Levels of a sum of two powers in two dimensions, bounded by its classical partition function

In the continuum in two dimensions, H = −∇² + V(r) (ħ = 1, mass ½), with V(r) = r³ + 0.2√r. Bound the lowest level E for |m| = 0, 1, 2, 6, 7, 8 and 10, from integrals of the Boltzmann factor e^(−tV). Errors, in brackets, are relative to the kinetic energy.

Bounds are rounded outwards (lower ones down, upper ones up). Errors come from the printed numbers, unless stated otherwise.

Dividing out r^|m| makes each of these levels a ground state in D = 2 + 2|m| dimensions. There the classical partition function is Z = cJ/t^(D/2), with J = ∫r^(D−1) e^(−tV) dr and c = 2^(1−D)/Γ(D/2). Golden–Thompson gives e^(−tE) ≤ Z for every t (Symanzik's bound). One can instead bound the kinetic energy by the density's entropy (log-Sobolev), and then use Gibbs' variational principle. That raises the bound to E ≥ (D ln(e/2) − ln Z)/t, which is exact for an oscillator. For comparison, Hardy's inequality gives E ≥ min[V + 0.25(D − 2)²/r²]. From above, ψ = e^(−tV/2) has the energy ⟨V⟩ + 0.25t²⟨V′²⟩, where V′ = 0.1/√r + 3r². Integrals are enclosed in interval arithmetic, and errors are measured from the middle of a validated node count's interval.

For m = 0, D = 2, c = 1/2 and 2.3576 < E < 2.3577, with a kinetic energy near 1.33.
- Symanzik, at t = 1.1: J ≈ 0.3540 and ln Z ≈ −1.827, so E ≥ 1.66 (52%).
- Log-Sobolev, at t = 0.76: J ≈ 0.47493, so tE is at least about 0.6137 + 1.1633, and E ≥ 2.338 (1.5%). Numerically, Gibbs' step causes 73% of the unrounded error.
- The trial state, at t = 0.74: ⟨V⟩ ≈ 1.0458 and ⟨V′²⟩ ≈ 10.0367, so E ≤ 2.420 (4.7%).

The log-Sobolev bound in the other sectors:
|m| | c | t | J | ln Z | lower
1 | 1/8 | 0.7 | 0.41337 | −2.2495 | 4.967 (1.1%)
2 | 1/64 | 0.65 | 0.67839 | −3.2546 | 7.839 (0.82%)
6 | 1/5898240 | 0.57 | 57.623 | −7.6014 | 20.872 (0.42%)
7 | 1/165150720 | 0.55 | 276.86 | −8.5162 | 24.410 (0.37%)
8 | 1/5284823040 | 0.54 | 1375.6 | −9.6158 | 28.035 (0.33%)
10 | 1/7610145177600 | 0.52 | 46569 | −11.7186 | 35.518 (0.28%)

The other two lower bounds, the trial state's upper bound, and the true level with its uncertified kinetic energy:
|m| | Hardy | Symanzik | trial state | E between | ⟨T⟩
1 | 2.15 (99%) | 3.48 (53%) | 5.092 (3.3%) | 4.9976 and 4.9977 | 2.89
2 | 4.72 (68%) | 5.48 (52%) | 8.00 (2.7%) | 7.8769 and 7.8770 | 4.61
6 | 17.1 (31%) | 14.5 (52%) | 21.08 (1.3%) | 20.9245 and 20.9246 | 12.4
7 | 20.5 (27%) | 16.9 (52%) | 24.63 (1.1%) | 24.4641 and 24.4642 | 14.5
8 | 24.0 (24%) | 19.4 (52%) | 28.26 (1.0%) | 28.0908 and 28.0909 | 16.7
10 | 31.3 (20%) | 24.6 (52%) | 35.76 (0.86%) | 35.5766 and 35.5767 | 21.2

Hardy beats Symanzik for |m| = 6, 7, 8 and 10, but never beats log-Sobolev here.